A Schur complement for the Bose–Hubbard model on a square

The bonds ⟨ij⟩ are 1–2, 1–4, 2–3, 3–4. N bosons have H = −Σ t(bᵢ†bⱼ + bⱼ†bᵢ) + Σ U nᵢ(nᵢ − 1)/2. Enclose the lowest eigenvalue E₀ for
  (a) N = 5; t = 1; U = 12
  (b) N = 5; t = 1; U = 4

Bounds, including intermediate ones, are rounded outwards (lower ones down, upper ones up). Percentages come from the rounded numbers as printed.

(a) Use the symmetric wavefunction ψ of the N positions, labelled by the sites' occupations. A hop from a site with n bosons then carries a factor n. No off-diagonal element is positive, so by Perron–Frobenius some ground state is nonnegative and has every symmetry. Up to the site permutations (1 2 3 4) and (1 3), the amplitudes (with their weights) are ψ₁ on 5000 (4), ψ₂ on 4100 (40), ψ₃ on 4010 (20), ψ₄ on 3200 (80), ψ₅ on 3110 (160), ψ₆ on 3101 (80), ψ₇ on 3020 (40), ψ₈ on 2210 (240), ψ₉ on 2120 (120), ψ₁₀ on 2111 (240). The weight w counts the configurations that share an amplitude, times N!/Π nᵢ!. H is symmetric for the squared norm Σ wψ², and ⟨H⟩ = Σ wψ(Hψ)/Σ wψ². On the amplitudes, H acts as
  (Hψ)₁ = 120ψ₁ − 10ψ₂
  (Hψ)₂ = −ψ₁ + 72ψ₂ − ψ₃ − 4ψ₄ − 4ψ₆
  (Hψ)₃ = −2ψ₂ + 72ψ₃ − 8ψ₅
  (Hψ)₄ = −2ψ₂ + 45ψ₄ − 2ψ₅ − 3ψ₈
  (Hψ)₅ = −ψ₃ − ψ₄ + 36ψ₅ − ψ₆ − ψ₇ − 3ψ₈ − 3ψ₁₀
  (Hψ)₆ = −2ψ₂ − 2ψ₅ + 36ψ₆ − 6ψ₈
  (Hψ)₇ = −4ψ₅ + 48ψ₇ − 6ψ₉
  (Hψ)₈ = −ψ₄ − 2ψ₅ − 2ψ₆ + 23ψ₈ − 2ψ₉ − 2ψ₁₀
  (Hψ)₉ = −2ψ₇ − 4ψ₈ + 24ψ₉ − 4ψ₁₀
  (Hψ)₁₀ = −2ψ₅ − 2ψ₈ − 2ψ₉ + 8ψ₁₀

Single out ψ₁₀, which has the lowest diagonal entry. Call its index a, and write Hₐₖ for the coefficient of ψₖ in (Hψ)ₐ. The block Q of the other amplitudes has no positive off-diagonal element. So for any positive vector u, it exceeds the diagonal matrix of the ratios dₖ = (Qu)ₖ/uₖ by a sum of squares. Eliminating those amplitudes then proves H ≥ E, if E is below every dₖ and Σₖ HₐₖHₖₐ/(dₖ − E) ≤ Hₐₐ − E. With u = (1, …, 1) the ratios are 110, 62, 62, 38, 29, 26, 38, 16, 18, and E = 6.6 passes:
  6/(29 − 6.6) + 4/(16 − 6.6) + 8/(18 − 6.6) ≤ 1.3952 ≤ 8 − 6.6 = 1.4.

With u = (1, 1, 1, 1, 2, 1, 1, 2, 3) the ratios are 110, 62, 54, 33, 31, 18, 22, 33/2, 62/3, and E = 6.76 passes:
  6/(31 − 6.76) + 4/(33/2 − 6.76) + 8/(62/3 − 6.76) ≤ 1.2335 ≤ 8 − 6.76 = 1.24.

For an upper bound, ψ = (0, 0, 0, 0, 2, 1, 1, 3, 5, 17) has Hψ = (0, −4, −16, −13, 10, 14, 10, 19, 38, 116) and ⟨H⟩ = (3200 + 1120 + 400 + 13680 + 22800 + 473280)/(640 + 80 + 40 + 2160 + 3000 + 69360) = 6431/941 ≤ 6.8343. Second-order perturbation theory, Hₐₐ − Σₖ HₐₖHₖₐ/(Hₖₖ − Hₐₐ), gives 8 − 3/14 − 4/15 − 1/2 ≈ 7.019, provably too high.

Hence 6.76 ≤ E₀ ≤ 6.8343, a gap of 1.4% of the trial energy's depth below the best unsymmetrized configuration (at 12). Numerically (uncertified) E₀ ≈ 6.8234, so the lower bound has 85% of the slack.

(b) Now
  (Hψ)₁ = 40ψ₁ − 10ψ₂
  (Hψ)₂ = −ψ₁ + 24ψ₂ − ψ₃ − 4ψ₄ − 4ψ₆
  (Hψ)₃ = −2ψ₂ + 24ψ₃ − 8ψ₅
  (Hψ)₄ = −2ψ₂ + 13ψ₄ − 2ψ₅ − 3ψ₈
  (Hψ)₅ = −ψ₃ − ψ₄ + 12ψ₅ − ψ₆ − ψ₇ − 3ψ₈ − 3ψ₁₀
  (Hψ)₆ = −2ψ₂ − 2ψ₅ + 12ψ₆ − 6ψ₈
  (Hψ)₇ = −4ψ₅ + 16ψ₇ − 6ψ₉
  (Hψ)₈ = −ψ₄ − 2ψ₅ − 2ψ₆ + 7ψ₈ − 2ψ₉ − 2ψ₁₀
  (Hψ)₉ = −2ψ₇ − 4ψ₈ + 8ψ₉ − 4ψ₁₀
  (Hψ)₁₀ = −2ψ₅ − 2ψ₈ − 2ψ₉

Single out ψ₁₀. With u = (1, …, 1) the ratios are 30, 14, 14, 6, 5, 2, 6, 0, 2, and E = −3.4 passes:
  6/(5 + 3.4) + 4/(0 + 3.4) + 8/(2 + 3.4) ≤ 3.3723 ≤ 3.4.

With u = (1, 1, 1, 2, 3, 3, 3, 4, 5) the ratios are 30, 2, −2, 3, 5, 4/3, 2, 1, 18/5, and E = −2.98 passes:
  6/(5 + 2.98) + 4/(1 + 2.98) + 8/(18/5 + 2.98) ≤ 2.9728 ≤ 2.98.

For an upper bound, ψ = (0, 1, 2, 2, 5, 4, 4, 7, 9, 15) has Hψ = (−10, −2, 6, −7, −18, −6, −10, −19, −24, −42) and ⟨H⟩ = (−80 + 240 − 1120 − 14400 − 1920 − 1600 − 31920 − 25920 − 151200)/(40 + 80 + 320 + 4000 + 1280 + 640 + 11760 + 9720 + 54000) = −259/93 ≤ −2.7849. Second-order perturbation theory gives −1/2 − 4/7 − 1 ≈ −2.071, provably too high.

Hence −2.98 ≤ E₀ ≤ −2.7849, a gap of 2.9% of the trial energy's depth below the best unsymmetrized configuration (at 4). Numerically E₀ ≈ −2.7902, so the lower bound has 97% of the slack.